Replacing the long-range repulsion in a nine-dot piece of the triangular lattice by a short-range lower bound

The dots, with one orbital each, lie on a triangular grid:

 1   2   3   4
       5       6
         7   8   9

The 11 nearest-neighbour bonds are 1–2–3–4, 7–8–9, 2–5, 3–5, 4–6, 5–7, 6–8 and 6–9. The Hamiltonian is H = −t Σ hᵢⱼ + U Σ nᵢ↑nᵢ↓ + Σ Vᵢⱼnᵢnⱼ, where hᵢⱼ = Σσ (c†ᵢσ cⱼσ + h.c.) hops along a bond. Here t = 1 and U = 12, so energies are in units of t. The last sum has each pair of dots once. At r spacings apart, Vᵢⱼ is 3/r rounded to 0.01.

E₀ is the lowest energy of this finite extended Hubbard model with four electrons. How much of the repulsion can a short-range model keep, while staying below it as an operator?

Bounds are rounded outwards (lower ones down, upper ones up), and the uniform repulsion W is rounded down. Errors come from the printed numbers.

Up to one-body terms the repulsion is ½Σᵢⱼ Vᵢⱼnᵢnⱼ, with Vᵢᵢ = U. Some of its rows are:
dot 1: 12.00, 3.00, 1.50, 1.00, 1.73, 0.83, 1.13, 0.87, 0.69
dot 2: 3.00, 12.00, 3.00, 1.50, 3.00, 1.13, 1.50, 1.13, 0.87
dot 3: 1.50, 3.00, 12.00, 3.00, 3.00, 1.73, 1.73, 1.50, 1.13
dot 4: 1.00, 1.50, 3.00, 12.00, 1.73, 3.00, 1.50, 1.73, 1.50
dot 5: 1.73, 3.00, 3.00, 1.73, 12.00, 1.50, 3.00, 1.73, 1.13
dot 6: 0.83, 1.13, 1.73, 3.00, 1.50, 12.00, 1.73, 3.00, 3.00
dot 7: 1.13, 1.50, 1.73, 1.50, 3.00, 1.73, 12.00, 3.00, 1.50
dot 8: 0.87, 1.13, 1.50, 1.73, 1.73, 3.00, 3.00, 12.00, 3.00

Put xᵢ = nᵢ − ρᵢ, with ρ = (0.78, 0.35, 0.4, 0.34, 0.36, 0.42, 0.33, 0.42, 0.6) rounded from the density of H's numerical ground state and adjusted so that Σxᵢ = 0; all eigenvalues below are on such neutral vectors. If V − W is positive semidefinite on them, dropping ½x·(V − W)x can only lower the energy. This is Onsager's argument, and it leaves the repulsion W and a one-body potential. The simpler model's ground state, tried in the full H, also gives an upper bound. A uniform on-site W can be as large as V's least eigenvalue, 7.957, whose charge pattern is (0.05, −0.07, 0.44, −0.43, −0.38, 0.42, 0.38, −0.39, −0.01). With W = 7.95, the dropped term's mean in H's numerical ground state is spread over V's eigenvectors as follows.

eigenvalue v | ⟨x²⟩ along it | ½(v − 7.95)⟨x²⟩
7.957 | 0.3760 | 0.001
8.131 | 0.3542 | 0.032
8.602 | 0.3889 | 0.127
8.770 | 0.3244 | 0.133
9.625 | 0.2695 | 0.226
11.379 | 0.1621 | 0.278
11.796 | 0.1743 | 0.335
14.847 | 0.0680 | 0.234

A small semidefinite program then chooses, for each of three ranges, a W that is positive semidefinite on neutral vectors and makes that mean nearly least, and V − W ⪰ 0 is checked exactly after rounding. The table has each entry where some W isn't 0.

dot or pair | V | W on-site | W up to one bond | W up to two bonds
1 | 12.00 | 9.16 | 10.91 | 11.09
2 | 12.00 | 7.75 | 9.70 | 10.76
3 | 12.00 | 7.93 | 9.47 | 10.06
4 | 12.00 | 7.80 | 10.19 | 10.58
5 | 12.00 | 8.16 | 9.09 | 10.12
6 | 12.00 | 7.98 | 9.56 | 10.83
7 | 12.00 | 7.75 | 10.19 | 10.38
8 | 12.00 | 8.02 | 9.59 | 10.89
9 | 12.00 | 9.02 | 10.04 | 11.45
1–2 | 3.00 | 0 | 1.39 | 1.98
2–3 | 3.00 | 0 | 0.83 | 1.49
2–5 | 3.00 | 0 | 0.62 | 1.49
3–4 | 3.00 | 0 | 1.14 | 1.34
3–5 | 3.00 | 0 | 0.54 | 1.11
4–6 | 3.00 | 0 | 1.08 | 1.73
5–7 | 3.00 | 0 | 0.99 | 1.27
6–8 | 3.00 | 0 | 0.81 | 1.89
6–9 | 3.00 | 0 | 0.99 | 2.25
7–8 | 3.00 | 0 | 1.11 | 1.65
8–9 | 3.00 | 0 | 1.00 | 2.24
1–3 | 1.50 | 0 | 0 | 0.28
1–5 | 1.73 | 0 | 0 | 0.50
2–4 | 1.50 | 0 | 0 | 0.22
2–7 | 1.50 | 0 | 0 | 0.11
3–6 | 1.73 | 0 | 0 | 0.20
3–7 | 1.73 | 0 | 0 | −0.02
4–5 | 1.73 | 0 | 0 | 0.10
4–8 | 1.73 | 0 | 0 | 0.48
4–9 | 1.50 | 0 | 0 | 0.60
5–8 | 1.73 | 0 | 0 | 0.26
6–7 | 1.73 | 0 | 0 | 0.36
7–9 | 1.50 | 0 | 0 | 0.48

Each interacting model's energy is certified by Cholesky factorization in every spin sector, in about 0.07 s. The best determinant found, with Sᶻ = 1, gives 3.259, which is 0.559 above the last row's upper bound. Errors are measured from that bound, as shares of this correlation energy.

W | largest eigenvalue of V − W | dropped term's mean in H's state | Σ⟨nᵢ↑nᵢ↓⟩ in the simpler model | E₀ ≥ | E₀ ≤ | lower bound's error
none (Hartree) | 14.85 | 9.783 | 0.52 | −10.764 | 7.671 | 2409%
uniform on-site | 6.90 | 1.366 | 0.07 | 1.163 | 2.930 | 275%
on-site | 6.57 | 1.158 | 0.06 | 1.410 | 2.867 | 231%
up to one bond | 3.19 | 0.271 | 0.05 | 2.415 | 2.715 | 51%
up to two bonds | 0.38 | 0.054 | 0.05 | 2.645 | 2.701 | 9.8%
all of V | 0.00 | 0.000 | 0.05 | 2.699 | 2.700 | –

Cutting V off in the fluctuations x, while keeping the one-body potential, isn't safe. Taking U alone or U and the bonds' Vᵢⱼ as W leaves least eigenvalues of −4.04 and −4.11 in V − W, and gives energies of about 5.396 and 2.807, both above E₀.